Proving Temple's hypothesis for ¹A′, ³A′ and ³A″ in HeH₃³⁺ (butterfly, R = 1.5 bohr)

Two electrons move in the continuum around fixed nuclei: two equilateral triangles of side R share the edge H(1)–H(2) and have their tips at He and H(3), with a dihedral angle of 120°, where R = 1.5. In atomic units Ĥ = h₁ + h₂ + 1/r₁₂, with h = −∇²/2 − 1/r_H(1) − 1/r_H(2) − 2/r_He − 1/r_H(3). Energies omit the nuclear repulsion, 3·1/1.5 + 2·2/1.5 + 2/2.25 ≈ 5.556. The point group is Cs, with H(1) at (0.45, 0, 0.75), H(2) at (0.45, 0, −0.75), He at (−0.68, −0.65, 0) and H(3) at (0.45, 1.30, 0). In each of the sectors ¹A′ (totally symmetric), ³A′ and ³A″ (transforming like z), the levels are E₀ ≤ E₁ ≤ …, with each multiplet counted once. How much repulsion must a bound on E₁ keep for Temple's inequality to bound E₀?

Bounds are rounded outwards (lower ones and ρ down, upper ones up). Gaps and widths come from the printed numbers, and the gaps are rounded up.

For a normalized ψ of K symmetrized correlated Gaussians, λ = ⟨Ĥ⟩ is an upper bound and r = (Ĥ − λ)ψ is the residual. If λ < ρ ≤ E₁, then (Ĥ − E₀)(Ĥ − ρ) ≥ 0, which gives Temple's E₀ ≥ λ − ‖r‖²/(ρ − λ). Even with half its kinetic energy, h is certified to stay above −6.3. So with T the electrons' kinetic energy and any s > 0, Ĥ + c ≥ (T + s)/2 for c = 12.6 + s/2. Dividing the product by Ĥ + c discounts the residual's short wavelengths, and gives the weighted bound E₀ ≥ λ − μ(ρ + c)/(ρ − λ) for a certified μ ≥ 2⟨r|(T + s)⁻¹|r⟩. Both norms are rounded up far enough to cover the rounding of λ.

The states of h below −1 are counted by the eigenvalues above 1 of its Birman–Schwinger kernel. Expanding that in 1540 Sturmians, with a bound on the rest, shows that eigenvalue number 14 is at most 0.941, so there are only 13: 9×a′ + 4×a″. Gaussian orbitals |i⟩ approximate those, and 4×a′ + a″ more, marked °, allow for correlation. Bounds on their residuals prove h ≥ Σ eᵢ|i⟩⟨i| − 1(1 − P), where P projects on all 18. These are the main ones used below, with their radius about the centre of charge, their mean inverse distance from each kind of centre (which shows where they sit) and their e:

orbital | √⟨r²⟩ | ⟨1/r_H(1)⟩ | ⟨1/r_He⟩ | ⟨1/r_H(3)⟩ | e
1a′ | 1.10 | 0.82 | 1.76 | 0.54 | −3.924
2a′ | 1.36 | 0.89 | 1.00 | 0.91 | −2.875
1a″ | 1.53 | 0.95 | 0.66 | 0.57 | −2.310
3a′ | 1.69 | 0.70 | 0.63 | 0.78 | −2.119
4a′ | 2.2 | 0.58 | 0.61 | 0.67 | −1.667
5a′ | 2.4 | 0.48 | 0.64 | 0.49 | −1.557
2a″ | 2.3 | 0.53 | 0.57 | 0.46 | −1.388
3a″ | 2.6 | 0.48 | 0.43 | 0.44 | −1.244
7a′ | 3.0 | 0.41 | 0.47 | 0.41 | −1.236
4a″ | 3.3 | 0.44 | 0.37 | 0.34 | −1.118
9a′ | 3.6 | 0.37 | 0.36 | 0.36 | −1.056
13a′° | 2.7 | 0.64 | 0.66 | 0.67 | −0.347

Without repulsion a configuration has its bare energy, the sum of its e. A state with an electron outside P is only known to lie above −3.924 − 1 = −4.924, a ceiling on every bound from these orbitals. Bazley's projection restores part of the repulsion: by Cauchy–Schwarz, 1/r₁₂ is at least the operator that is (Q r₁₂ Q)⁻¹ on a set Q of configurations and 0 elsewhere, so that replacement lowers every level. A bound is set either by an eigenvalue of the matrix inside Q or by something left outside. Q starts from the lowest two configurations. Each later step adds the lowest one outside if that holds the bound down, and otherwise the one that gains most at that step. The first few give a certificate: with their bare energies D on a diagonal and a rounded matrix M ≥ Q r₁₂ Q, completing squares in D + M⁻¹ − x leaves as many negative ones as there are eigenvalues below x. That is done with the exact M⁻¹ and shown rounded, without terms under 0.0005, and rounding M and x can leave it a little below the table's row for the same configurations. The conclusions use each table's last row, and not these short certificates. Each table also shows how far below λ the two bounds on E₀ fall with that ρ, rounded up.

¹A′ has 13·14/2 (a′⊗a′) + 5·6/2 (a″⊗a″) = 106 configurations. With K = 256 (110 s), λ = −6.8660012, ‖r‖² = 0.0613, s = 2, c = 13.6 and μ = 6.92×10⁻⁶.

added to Q | its bare energy | ρ set by | ρ | ρ − λ | Temple gap | weighted gap
nothing |  | 1a′ 2a′ | −6.799 | 0.0670012 | 0.915 | 0.0007025
(1a′)² | −3.924 − 3.924 = −7.848 | 1a′ 2a′ | −6.799 | 0.0670012 | 0.915 | 0.0007025
1a′ 2a′ | −3.924 − 2.875 = −6.799 | Q's matrix | −6.058 | 0.8080012 | 0.0759 | 0.0000646
1a′ 4a′ | −3.924 − 1.667 = −5.591 | Q's matrix | −6.048 | 0.8180012 | 0.0750 | 0.0000639
1a′ 7a′ | −3.924 − 1.236 = −5.160 | 1a′ 3a′ | −6.043 | 0.8230012 | 0.0745 | 0.0000636
1a′ 3a′ | −3.924 − 2.119 = −6.043 | Q's matrix | −6.039 | 0.8270012 | 0.0742 | 0.0000633
2a′ 5a′ | −2.875 − 1.557 = −4.432 | Q's matrix | −6.032 | 0.8340012 | 0.0736 | 0.0000628
all 106 |  | Q's matrix | −5.985 | 0.8810012 | 0.0696 | 0.0000599

Dropping the repulsion already gives ρ > λ. For the first three, with x = −6.049:

rows of M | rows of M⁻¹, to four decimals | diagonal of D + M⁻¹ − x
1.201  −0.269  0.179 | 0.8730  0.1492  −0.0465 | −0.9260
−0.269  1.462  −0.360 | 0.1492  0.7381  0.1084 | −0.0119
0.179  −0.360  2.205 | −0.0465  0.1084  0.4750 | 0.9330

The quadratic form is about 0.933(v₃ − 0.050v₁ + 0.116v₂)² − 0.928(v₁ − 0.167v₂)² + 0.0013v₂². Outside Q nothing is below 1a′ 3a′ at −6.043, so E₁ ≥ −6.049, against the table's −6.048.

³A′ has 13·12/2 (a′⊗a′) + 5·4/2 (a″⊗a″) = 88 configurations. With K = 256 (100 s), λ = −6.2255609, ‖r‖² = 0.0784, s = 2, c = 13.6 and μ = 8.59×10⁻⁶.

added to Q | its bare energy | ρ set by | ρ | ρ − λ | Temple gap | weighted gap
nothing |  | 1a′ 3a′ | −6.043 | 0.1825609 | 0.430 | 0.0003556
1a′ 2a′ | −3.924 − 2.875 = −6.799 | 1a′ 3a′ | −6.043 | 0.1825609 | 0.430 | 0.0003556
1a′ 3a′ | −3.924 − 2.119 = −6.043 | 1a′ 4a′ | −5.591 | 0.6345609 | 0.124 | 0.0001085
1a′ 4a′ | −3.924 − 1.667 = −5.591 | Q's matrix | −5.547 | 0.6785609 | 0.116 | 0.0001020
1a′ 9a′ | −3.924 − 1.056 = −4.980 | Q's matrix | −5.540 | 0.6855609 | 0.115 | 0.0001010
1a′ 13a′° | −3.924 − 0.347 = −4.271 | Q's matrix | −5.535 | 0.6905609 | 0.114 | 0.0001004
3a′ 4a′ | −2.119 − 1.667 = −3.786 | Q's matrix | −5.532 | 0.6935609 | 0.114 | 0.0001000
all 88 |  | Q's matrix | −5.511 | 0.7145609 | 0.110 | 0.0000973

Dropping the repulsion already gives ρ > λ. For the first three, with x = −5.548:

rows of M | rows of M⁻¹, to four decimals | diagonal of D + M⁻¹ − x
1.917  −0.117  −0.252 | 0.5308  0.0279  0.0569 | −0.7202
−0.117  2.029  0.098 | 0.0279  0.4953  −0.0180 | 0.0003
−0.252  0.098  2.303 | 0.0569  −0.0180  0.4412 | 0.3982

The quadratic form is about −0.720(v₁ − 0.039v₂ − 0.079v₃)² + 0.403(v₃ − 0.039v₂)² + 0.0008v₂². Outside Q nothing is below 1a′ 5a′ at −5.481, so E₁ ≥ −5.548, against the table's −5.547.

³A″ has 13·5 (a′⊗a″) = 65 configurations. With K = 256 (100 s), λ = −5.654264, ‖r‖² = 0.0696, s = 2, c = 13.6 and μ = 1.30×10⁻⁵.

added to Q | its bare energy | ρ set by | ρ | ρ − λ | Temple gap | weighted gap
nothing |  | 1a′ 2a″ | −5.312 | 0.342264 | 0.204 | 0.000315
1a′ 1a″ | −3.924 − 2.310 = −6.234 | 1a′ 2a″ | −5.312 | 0.342264 | 0.204 | 0.000315
1a′ 2a″ | −3.924 − 1.388 = −5.312 | 2a′ 1a″ | −5.185 | 0.469264 | 0.149 | 0.000234
2a′ 1a″ | −2.875 − 2.310 = −5.185 | 1a′ 3a″ | −5.168 | 0.486264 | 0.144 | 0.000226
1a′ 3a″ | −3.924 − 1.244 = −5.168 | 1a′ 4a″ | −5.042 | 0.612264 | 0.114 | 0.000182
1a′ 4a″ | −3.924 − 1.118 = −5.042 | ceiling | −4.924 | 0.730264 | 0.0954 | 0.000155

Dropping the repulsion already gives ρ > λ. For the first three, with x = −4.883:

rows of M | rows of M⁻¹, to four decimals | diagonal of D + M⁻¹ − x
1.906  −0.122  −0.043 | 0.5267  0.0281  0.0126 | −0.8243
−0.122  2.331  −0.092 | 0.0281  0.4313  0.0204 | 0.0023
−0.043  −0.092  2.009 | 0.0126  0.0204  0.4990 | 0.1970

The quadratic form is about −0.824(v₁ − 0.034v₂ − 0.015v₃)² + 0.197(v₃ + 0.105v₂)² + 0.0010v₂². Outside Q nothing is below 1a′ 3a″ at −5.168, so E₁ ≥ −5.168.

Below, E₀ is enclosed by λ and the smallest gap. Separate Ritz calculations bound E₁ from above. The width of E₀'s enclosure is given relative to the ionization energy (the ion's ground energy, from a separate trial function, less this level's upper bound: −3.924 + 6.866 = 2.942 for ¹A′, −3.924 + 6.225 = 2.301 for ³A′, −3.924 + 5.654 = 1.730 for ³A″).

sector | leading configurations of E₀ → E₁ (uncertified) | E₀ | width | E₁ | E₁ − E₀
¹A′ | (1a′)² (92%) → 1a′ 2a′ (85%) | [−6.8660611, −6.8660012] | 0.0020% | [−5.985, −5.906] | [0.881, 0.961]
³A′ | 1a′ 2a′ (98%) → 1a′ 3a′ (97%) | [−6.2256582, −6.2255609] | 0.0042% | [−5.511, −5.493] | [0.714, 0.733]
³A″ | 1a′ 1a″ (98%) → not identified | [−5.654419, −5.654264] | 0.0090% | [−4.924, −4.824] | [0.730, 0.831]

The second Ritz value of ψ's Gaussians, −5.904 in ¹A′, −5.428 in ³A′ and −4.813 in ³A″, is above E₁ and would be a false ρ. The lowest triplet is ³A′, as the same methods give ³A″ ≥ −5.654419.